Choosing operators to bound an ionization energy: 5 electrons in 4 orbitals of the radical [CH]1CS1 with its C1–S bond stretched to 1.90 Å

The radical C₂H₃S (SMILES [CH]1CS1, with its heavy atoms numbered from the left), with its C1–S bond stretched from 1.72 to 1.90 Å. Bond lengths in Å: C1–C2 1.45. We keep 5 electrons in 4 atom-centred combinations of ROHF/def2-SVP orbitals of the doublet, and freeze the other 26. They are 1 = sp(C1→C2), 2 = sp(C2→C1), 3 = p(S), 4 = sp(C1).

Let a_p and b_p remove an up and a down electron from orbital p, and E_pq = a_p†a_q + b_p†b_q. Then H = Σ h_pq E_pq + ½ Σ (pq|rs) (E_pq E_rs − δ_qr E_ps) is defined by these rounded integrals, with h_pq = h_qp and (pq|rs) = (qp|rs) = (rs|pq). Any others are set to zero. That can drop small repulsion integrals, apart from their mean field, which we add to h. With that and the rounding, this H is only a model of the active space. Energies are in millihartree.
h11 = −2071, h22 = −1865, h33 = −1580, h44 = −1826, h12 = −509, h13 = −5, h14 = −58, h24 = 31, h34 = −49
(11|11) = 814, (11|22) = 508, (11|33) = 253, (11|44) = 556, (22|22) = 799, (22|33) = 256, (22|44) = 349, (33|33) = 473, (33|44) = 243, (44|44) = 586
(12|12) = 16, (14|14) = 51, (24|24) = 5, (34|34) = 3
(11|12) = 23, (11|14) = 5, (11|24) = −3, (22|12) = 17, (22|23) = 3, (22|24) = −28, (22|34) = 5, (33|14) = −6, (33|24) = −3, (44|12) = −2, (44|14) = 21, (44|24) = 14, (44|34) = −5
(12|24) = −2, (14|34) = −2

Let E₁ be the lowest energy of this finite-basis H for 5 electrons with total spin 1/2 (sector 1), and E₂ that for 4 electrons with total spin 1 (sector 2), in the same orbitals. To bound E₂ − E₁ we need both energies from both sides. ⟨H⟩ is linear in the moments γ_pq = ⟨E_pq⟩ and Γ(pq|rs) = ⟨E_pq E_rs⟩ − δ_qr γ_ps, the spin-free one- and two-electron reduced density matrices (RDMs). As H is real, we can take the state to be real, with γ_pq = γ_qp and Γ(pq|rs) = Γ(rs|pq) = Γ(qp|sr). Minimizing ⟨H⟩ over all values of the moments that meet a chosen set of necessary conditions is a semidefinite program, and gives a lower bound (the variational 2-RDM method, or bootstrap).

Our operators are the excitations E_pq, the triplet excitations M_pq = √6 b_p†a_q, the singlet pairs S_pq = b_q a_p + b_p a_q, the triplet pairs T_pq = √6 a_q a_p, the hole pairs S† and T†, and c_p = √2 a_p and c†. The square roots only clear fractions. Averaging a state over all directions of its spin leaves γ and Γ unchanged, so we always do so, for trial states too. Then γ and Γ determine the averages of our operators' products. Normal ordering gives
⟨M_pq†M_rs⟩ = 3δ_pr γ_qs − Γ(qp|rs) − 2Γ(qs|rp)
⟨S_pq†S_rs⟩ = Γ(pr|qs) + Γ(ps|qr)
For holes, add 2δ_pq w_rs + 2δ_rs w_pq − δ_ps w_rq − δ_rq w_ps to each Γ(pq|rs), where w = δ − γ.

The N-representability conditions that we impose are:
- Sum rules, two for the number of electrons and one for the total spin: in sector 1, Σ γ_pp = 5, Σ_r Γ(pq|rr) = 4γ_pq and Σ Γ(pq|qp) = −4, and in sector 2, Σ γ_pp = 4, Σ_r Γ(pq|rr) = 3γ_pq and Σ Γ(pq|qp) = −4.
- Box bounds: 0 ≤ γ_pp ≤ 2, 0 ≤ Γ(pp|qq) ≤ 4, and any other γ is within ±1 and Γ within ±2.
- ⟨A†A⟩ ≥ 0 for each single operator A above.
- The square O†O has ⟨O†O⟩ ≥ 0 for every real combination O of the operators in a chosen basis, so that their moment matrix ⟨A†B⟩ is positive semidefinite. It has a block for each type of operator, and the constant 1 counts as type E. Complete blocks give the P (S, T), Q (S†, T†) and G (E, M) conditions.

This H is small enough to diagonalize, so we do that first. To make a trial state for each sector, we take the main kets of its exact lowest state, and optimize and round their amplitudes. Each trial state, which we don't normalize, gives an upper bound. In its kets, pq creates the singlet pair a_p†b_q† + a_q†b_p†, pp creates a_p†b_p†, and a lone p creates a_p†.
ψ₁ = 100|12 33 4⟩ + 85|11 33 4⟩ + 83|22 33 4⟩ − 21|12 44 3⟩ − 20|22 44 3⟩ − 16|11 44 3⟩ − 10|11 33 2⟩ + 8|22 33 1⟩ − 5|33 44 2⟩ + 4|14 33 2⟩ + 2|11 24 3⟩ − 2|14 22 3⟩ − 2|33 44 1⟩
Its energy is U₁ ≈ −6406.397, and its correlation energy, counted from the determinant of its most occupied natural orbitals, is 12.3. The orbitals hold 1.01, 1.00, 1.96 and 1.04 electrons, each rounded separately.

ψ₂ = 100|12 3 4⟩ + 85|11 3 4⟩ + 83|22 3 4⟩ + 10|11 2 3⟩ − 8|22 1 3⟩ − 4|14 2 3⟩ + 3|44 2 3⟩
Its energy is U₂ ≈ −6040.443, and its correlation energy, counted from the determinant of its most occupied natural orbitals, is 12.1. The orbitals hold 1.01, 0.99, 1.00 and 1.00 electrons. We also solve each sector with complete blocks beforehand, and use those bounds and the exact energies to decide when to stop.

Each sector's gap is its U minus its lower bound, a gain is a rise of that bound, and the window on E₂ − E₁ is the sum of the two gaps. We use one basis for both sectors. We start with these operators in the basis:
Complete blocks: E, S, T, T†
The bounds are then −6416.20 and −6048.15.

At each step we look for single operators or groups of up to three that would rule out either sector's minimizer, and shortlist them by cheap estimates that use the trial states. We try each candidate by solving both sectors again, and keep the one that narrows the window most per operator. Those that we show or work through are picked afterwards: the winner, the best for each sector alone, and a sample that favours the better ones. We give each with the lowest eigenvalue that its block would have at each sector's minimizer. It can gain only where that is negative. Choices are made before rounding, and ties or very near ties are broken arbitrarily. Gains, losses and computed bounds follow from the rounded gaps, so a very small gain or loss shows as zero. Moments, matrix entries, weights and other diagnostics are each rounded from unrounded values, so they can disagree in the last digits, or show as zero when small. Numbers are computed in floating point unless they are called proved. Proved bounds are rounded outwards, and their differences come from the printed numbers. By the minimizer we mean the optimal moments, taken near their analytic centre if they aren't unique.

The dual solution is a certificate: it writes ⟨H⟩ as the bound plus nonnegative terms, such as weighted squares. A term's slack is its value in ψ, so the slacks add up to the gap and show where the bound, or ψ, falls short. In a tight certificate, an operator's square can therefore have a large weight only if the operator nearly annihilates ψ. A certificate's split into squares isn't unique, so squares that we quote in different places can come from different splits.

Step 1. The gaps are 9.80 and 7.71. We try 11 candidates, and show 8.
The minimizer in sector 1 has Γ(12|12) = 0.362 (0.42 in ψ₁; coefficient 16 in ⟨H⟩, counting every term with this moment), Γ(11|22) = 0.624 (0.58 in ψ₁), γ11 = 1.007, γ12 = 0.982, γ22 = 0.999, Γ(11|11) = 0.405, Γ(11|12) = 0.484 and Γ(12|21) = 0.60. For O = M11 − 0.8 M12 + 0.4 M21,
⟨O†O⟩ = [3γ11 − 3Γ(11|11)] + 0.64[3γ22 − 2Γ(11|22) − Γ(12|21)] + 0.16[3γ11 − 2Γ(11|22) − Γ(12|21)] − 1.6[3γ12 − 3Γ(11|12)] − 2.4Γ(11|12) + 1.92Γ(12|12) = 1.806 + 0.735 + 0.188 − 2.390 − 1.162 + 0.695 = −0.128, against 0.010 in ψ₁.
add | eigenvalue in sector 1 | in sector 2 | gain in sector 1 | in sector 2
M11, M12 | −0.053 | −0.035 | 3.02 | 1.88
M11, M12, M21 | −0.076 | −0.047 | 5.62 | 3.37
M12, M21, M22 | −0.067 | −0.040 | 4.11 | 2.12
M21, M22 | −0.044 | −0.027 | 2.04 | 0.92
S12†, S22† | −0.019 | −0.018 | 2.19 | 2.10
S12†, S22†, S44† | −0.15 | −0.12 | 3.23 | 3.05
S14†, S44† | −0.029 | −0.00058 | 1.47 | 0.01
S24†, S44† | −0.022 | 0.0016 | 0.92 | 0.00
We keep M11, M12 and M21. The operator M11 + M21 puts an electron into the bonding combination of sp(C1→C2) and sp(C2→C1), φ1 + φ2 (where φ_p is orbital p), which already holds 1.99 electrons. So its square averages to only 0.038 in ψ₁, against 1.7 for M11 alone. The new certificate in sector 1 has M11 in the square of M11 − 0.64 M12 + 0.54 M21, with weight 111, and its cross terms with M11 supply −423 of the coefficient −1018 of γ12 in ⟨H⟩.

Step 2. The gaps are 4.18 and 4.34. We try 20 candidates, and show 7.
Sector 1. Slack in each block or other part of the certificate, leaving out any that rounds to zero: E 2.85, M 0.74, S 0.44, T 0.14, T† 0.01.
Sector 1. Terms with most slack, taking at most one from each block: the square of E41 + 0.98 E14 + 0.81 E24 − 0.9 + … with weight 47 has 2.4; the square of M11 − 0.64 M12 + 0.54 M21 with weight 111 has 0.7.
Sector 1. The off-diagonal moments that lower the minimizer's energy most, relative to ψ₁, are Γ(14|14) = −0.04 (0.00 in ψ₁; coefficient 51 in ⟨H⟩), Γ(14|41) = −0.59 (−0.55 in ψ₁; coefficient 51 in ⟨H⟩) and γ14 = 0.077 (0.068 in ψ₁; coefficient −116 in ⟨H⟩).
Sector 2. Off the diagonal, the energy is lowered most by Γ(14|41) = −0.58 (−0.54 in ψ₂; coefficient 51 in ⟨H⟩), Γ(14|14) = −0.030 (0.002 in ψ₂; coefficient 51 in ⟨H⟩), γ14 = 0.060 (0.055 in ψ₂; coefficient −116 in ⟨H⟩) and γ24 = −0.047 (−0.043 in ψ₂; coefficient 62 in ⟨H⟩).
The minimizer in sector 1 has γ44 = 1.048 (1.040 in ψ₁) and γ14 = 0.077 (0.068 in ψ₁; coefficient −116 in ⟨H⟩). For A = S44† and B = S14†,
⟨A†A⟩ = 4 − 4γ44 + 2Γ(44|44) = 0.009
⟨A†B⟩ = −2γ14 + 2Γ(14|44) = −0.105, ⟨B†B⟩ = 2 − γ11 − γ44 + Γ(11|44) + Γ(14|41) = 0.40
So O = A + 0.3B has ⟨O†O⟩ = −0.018, against 0.0041 in ψ₁.
add | eigenvalue 1 | eigenvalue 2 | gain 1 | gain 2
M23 | −0.00047 | −0.000014 | 0.05 | 0.00
M24, M44 | −0.0085 | −0.0092 | 0.88 | 1.30
M34 | −0.0079 | −0.000031 | 0.54 | 0.00
M41 | −0.00011 | −0.00066 | 0.02 | 0.07
M42 | −0.000004 | −0.00029 | 0.01 | 0.03
M44 | −0.0037 | −0.0056 | 0.37 | 0.69
S14†, S44† | −0.017 | −0.0041 | 0.56 | 0.08
We keep M24 and M44.

Step 3. The gaps are 3.30 and 3.04. We try 17 candidates, and show 6.
The minimizer in sector 1 has Γ(24|24) = −0.05 (0.00 in ψ₁; coefficient 5 in ⟨H⟩) and Γ(14|24) = −0.05 (0.00 in ψ₁; coefficient 0 in ⟨H⟩). For A = S44†, B = S22† and C = S12†,
⟨A†A⟩ = 4 − 4γ44 + 2Γ(44|44) = 0.01
⟨A†B⟩ = 2Γ(24|24) = −0.10, ⟨B†B⟩ = 4 − 4γ22 + 2Γ(22|22) = 0.85
⟨A†C⟩ = 2Γ(14|24) = −0.10, ⟨B†C⟩ = −2γ12 + 2Γ(12|22) = −0.99, ⟨C†C⟩ = 2 − γ11 − γ22 + Γ(11|22) + Γ(12|21) = 1.15
So O = A + 0.8B + 0.7C has ⟨O†O⟩ = −0.29, against 0.018 in ψ₁.
add | eigenvalue 1 | eigenvalue 2 | gain 1 | gain 2
M14, M42 | −0.0088 | −0.016 | 0.05 | 0.24
M23 | −0.00022 | −0.000018 | 0.02 | 0.00
M41 | −0.00016 | −0.0016 | 0.01 | 0.19
S11†, S12†, S44† | −0.12 | −0.11 | 1.20 | 1.21
S12†, S22†, S44† | −0.14 | −0.11 | 1.34 | 1.23
S33†, S34† | −0.0029 | −0.00094 | 0.01 | 0.02
We keep S12†, S22† and S44†. The operator S12† + S22† puts an electron into the bonding combination of sp(C1→C2) and sp(C2→C1), φ1 + φ2, which already holds 1.99 electrons. So its square averages to only 0.022 in ψ₁, against 1.1 for S12† alone. The new certificate in sector 1 has S12† in the square of S22† + 0.85 S12† + 0.5 S44†, with weight 14.

Step 4. The gaps are 1.958 and 1.810. We try 22 candidates, and show 7.
The minimizer in sector 1 has γ44 = 1.044 (1.040 in ψ₁). For A = S44† and B = S14†,
⟨A†A⟩ = 4 − 4γ44 + 2Γ(44|44) = 0.016
⟨A†B⟩ = −2γ14 + 2Γ(14|44) = −0.099, ⟨B†B⟩ = 2 − γ11 − γ44 + Γ(11|44) + Γ(14|41) = 0.40
So O = A + 0.2B has ⟨O†O⟩ = −0.0076, against 0.00017 in ψ₁.
add | eigenvalue 1 | eigenvalue 2 | gain 1 | gain 2
M14 | −0.000019 | −0.0010 | 0.000 | 0.025
M22 | −0.0019 | −0.0022 | 0.051 | 0.057
M22, M41 | −0.0024 | −0.0043 | 0.195 | 0.336
M22, M42 | −0.0022 | −0.0039 | 0.161 | 0.300
M34 | −0.011 | −0.00045 | 0.163 | 0.017
S14† | −0.011 | −0.0086 | 0.355 | 0.142
S24† | −0.0057 | −0.0085 | 0.093 | 0.143
We keep S14†, which puts a singlet pair into sp(C1→C2) and sp(C1). To see why S44† and S14† go together, note that S44†|11 33 2⟩ = 2 S14†|12 33 4⟩. These kets have amplitudes −10 and 100 in ψ₁, so they cancel in S44† + 0.2 S14†. Its square averages to 0.00017 in ψ₁, against 0.019 for S44† alone. The new certificate in sector 1 has S14† in the square of S44† + 0.22 S14† + 0.12 S22† + 0.08 S12†, with weight 66, and its cross terms with S14† supply −58 of the coefficient −116 of γ14 in ⟨H⟩.

Step 5. The gaps are 1.603 and 1.668. We try 24 candidates, and show 10.
Sector 1. Terms with most slack: the square of M11 − 0.66 M12 + 0.51 M21 − 0.05 M44 + … with weight 141 has 0.58; the square of E11 − 0.6 E12 + 0.56 E21 − 1.02 + … with weight 57 has 0.31.
Sector 2. Terms with most slack: the square of M11 − 0.67 M12 + 0.51 M21 − 0.04 M44 + … with weight 158 has 0.63; the square of E11 + 0.5 E44 − 0.48 E12 − 1.38 + … with weight 103 has 0.29; the square of S22 + 0.77 S13 − 0.76 S23 − 0.49 S12 + … with weight 11 has 0.15.
The minimizer in sector 2 has Γ(11|22) = 0.5870 (0.5835 in ψ₂) and Γ(12|21) = 0.572 (0.567 in ψ₂; coefficient 16 in ⟨H⟩). For A = M12, B = M22 and C = M41,
⟨A†A⟩ = 3γ22 − 2Γ(11|22) − Γ(12|21) = 1.2353
⟨A†B⟩ = −3Γ(12|22) = −1.46622, ⟨B†B⟩ = 3γ22 − 3Γ(22|22) = 1.7427
⟨A†C⟩ = −3Γ(12|14) = −0.117, ⟨B†C⟩ = −2Γ(12|24) − Γ(14|22) = 0.059, ⟨C†C⟩ = 3γ11 − 2Γ(11|44) − Γ(14|41) = 1.60
So O = A + 0.84B + 0.04C has ⟨O†O⟩ = −0.0011, against 0.0034 in ψ₂.
add | eigenvalue 1 | eigenvalue 2 | gain 1 | gain 2
M14, M31, M32 | −0.0080 | −0.0023 | 0.108 | 0.064
M22, M41 | −0.0032 | −0.0034 | 0.158 | 0.241
M31 | −0.00074 | −0.0018 | 0.016 | 0.057
M31, M32 | −0.0068 | −0.0018 | 0.066 | 0.059
M31, M32, M42 | −0.0083 | −0.0020 | 0.140 | 0.104
M32, M41 | −0.0040 | −0.0020 | 0.094 | 0.115
M33 | −0.00028 | −0.00018 | 0.021 | 0.009
S11†, S33†, S34† | −0.0089 | −0.010 | 0.262 | 0.143
S13† | −0.011 | −0.0012 | 0.047 | 0.023
S34† | −0.0077 | −0.0067 | 0.171 | 0.009
We keep M22 and M41. The operator M22 + M12 puts an electron into the bonding combination of sp(C2→C1) and sp(C1→C2), φ2 + φ1, which already holds 1.99 electrons. So its square averages to only 0.046 in ψ₂, against 1.7 for M22 alone. The new certificate in sector 2 has M22 in the square of M12 + 0.88 M22 − 0.74 M21 − 0.6 M11 + …, with weight 50, and its cross terms with M22 supply −196 of the coefficient −1018 of γ12 in ⟨H⟩.

Step 6. The gaps are 1.445 and 1.427. We try 18 candidates, and show 8.
The minimizer in sector 1 has Γ(23|24) = −0.015 (0.000 in ψ₁; coefficient 0 in ⟨H⟩). For A = S34†, B = S22† and C = S12†,
⟨A†A⟩ = 2 − γ33 − γ44 + Γ(33|44) + Γ(34|43) = 0.0000
⟨A†B⟩ = 2Γ(23|24) = −0.0296, ⟨B†B⟩ = 4 − 4γ22 + 2Γ(22|22) = 0.850
⟨A†C⟩ = Γ(13|24) + Γ(14|23) = 0.0271, ⟨B†C⟩ = −2γ12 + 2Γ(12|22) = −0.986, ⟨C†C⟩ = 2 − γ11 − γ22 + Γ(11|22) + Γ(12|21) = 1.147
So O = A + 0.6B + 0.5C has ⟨O†O⟩ = −0.0073, against 0.00091 in ψ₁.
add | eigenvalue 1 | eigenvalue 2 | gain 1 | gain 2
M14 | −0.00033 | −0.00010 | 0.016 | 0.000
M34 | −0.011 | −0.00027 | 0.177 | 0.009
M42 | −0.00050 | −0.00039 | 0.037 | 0.050
S11† | −0.00081 | −0.00040 | 0.008 | 0.011
S13†, S23† | −0.018 | −0.00072 | 0.053 | 0.017
S13†, S23†, S24† | −0.020 | −0.0026 | 0.171 | 0.073
S23† | −0.012 | −0.00061 | 0.041 | 0.016
S34† | −0.0055 | −0.0071 | 0.167 | 0.009
We keep M34, which moves an electron from sp(C1) to p(S) and flips its spin. Since M34 puts an electron into the nearly full p(S), it nearly annihilates ψ₁, and its square averages to only 0.13 there. The new certificate in sector 1 has M34 in the square of M21 − M22 − 0.61 M12 + 0.22 M34 + …, with weight 59.

Step 7. The gaps are 1.268 and 1.418. We try 16 candidates, and show 10.
The minimizer in sector 1 has Γ(23|24) = −0.013 (0.000 in ψ₁; coefficient 0 in ⟨H⟩). For A = S34†, B = S22† and C = S12†,
⟨A†A⟩ = 2 − γ33 − γ44 + Γ(33|44) + Γ(34|43) = 0
⟨A†B⟩ = 2Γ(23|24) = −0.0260, ⟨B†B⟩ = 4 − 4γ22 + 2Γ(22|22) = 0.850
⟨A†C⟩ = Γ(13|24) + Γ(14|23) = 0.0231, ⟨B†C⟩ = −2γ12 + 2Γ(12|22) = −0.986, ⟨C†C⟩ = 2 − γ11 − γ22 + Γ(11|22) + Γ(12|21) = 1.147
So O = A + 0.6B + 0.5C has ⟨O†O⟩ = −0.0070, against 0.00091 in ψ₁.
add | eigenvalue 1 | eigenvalue 2 | gain 1 | gain 2
M13 | −0.00026 | −0.00022 | 0.020 | 0.011
M14 | −0.00021 | −0.00021 | 0.008 | 0.002
M31 | −0.0017 | −0.00074 | 0.038 | 0.029
M31, M32, M42 | −0.0036 | −0.0010 | 0.170 | 0.083
M42 | −0.00028 | −0.00038 | 0.018 | 0.047
M43 | −0.000083 | −0.000004 | 0.005 | 0.000
S13† | −0.014 | −0.00053 | 0.034 | 0.014
S23† | −0.013 | −0.00049 | 0.024 | 0.013
S33† | −0.0025 | −0.00075 | 0.003 | 0.023
S34† | −0.0050 | −0.0074 | 0.142 | 0.009
We keep S34†, which puts a singlet pair into p(S) and sp(C1). Note that S34†|11 24 3⟩ = S14†|12 33 4⟩. These kets have amplitudes 2 and 100 in ψ₁, so they cancel in S34† − 0.02 S14†. Its square averages to 0.0000049 in ψ₁, against 0.00023 for S34† alone. The new certificate in sector 1 has S34† in the square of S34† + 0.06 S22† + 0.04 S12† − 0.03 S14† − 0.007 S44†, with weight 134, and its cross terms with S34† supply −3.6 of the coefficient −10 of Γ(34|44) in ⟨H⟩.

With 13 operators added, the gaps are 1.126 and 1.409. We stop here, because little is left to gain in this way. Complete blocks would leave 0.797 and 1.164. This is what each of the earlier choices is now worth:
operators | loss in sector 1 if removed | in sector 2
M11, M12, M21 | 4.05 | 3.17
M24, M44 | 0.245 | 1.96
S12†, S22†, S44† | 1.663 | 1.280
S14† | 0.389 | 0.049
M22, M41 | 0.231 | 0.231
M34 | 0.152 | 0.009

The sum-of-squares certificate for the conditions that we chose, rounded to rational numbers and verified in exact arithmetic, proves E₁ ≥ −6407.523. These are some of its main squares:
weight | operator | slack
273 | E22 + 0.44 E12 − 0.43 E21 − 0.77 + … | 0.07
103 | E11 + 0.43 E21 − 0.42 E12 − 1.31 + … | 0.05
83 | M12 + 0.72 M22 − 0.53 M11 − 0.46 M21 + … | 0.20
56 | M21 − 0.65 M22 + 0.21 M11 + 0.16 M34 + … | 0.15
The operator E22 − E21 takes an electron from the antibonding combination of sp(C2→C1) and sp(C1→C2), φ2 − φ1, which holds only 0.018 electrons. So its square averages to only 0.042 in ψ₁, against 1.4 for E22 alone.

The sum-of-squares certificate for the conditions that we chose, rounded to rational numbers and verified in exact arithmetic, proves E₂ ≥ −6041.852. These are some of its main squares:
weight | operator | slack
447 | E11 + 0.58 E22 + 0.39 E44 − 1.98 + … | 0.06
113 | M11 − 0.82 M12 + 0.63 M21 − 0.23 M22 + … | 0.30
110 | S11 − 0.73 S22 − 0.24 S12 − 0.16 S14 + … | 0.04
26 | M22 + 0.78 M12 − 0.41 M21 + 0.05 M24 + … | 0.06

With the trial states, we have proved −6407.523 ≤ E₁ ≤ −6406.396 and −6041.852 ≤ E₂ ≤ −6040.442, and so 364.544 ≤ E₂ − E₁ ≤ 367.081. In particular, sector 1 is the lower. This holds for this rounded H, and is not a bound for the real molecule. Our earlier diagonalization gave E₂ − E₁ ≈ 365.934.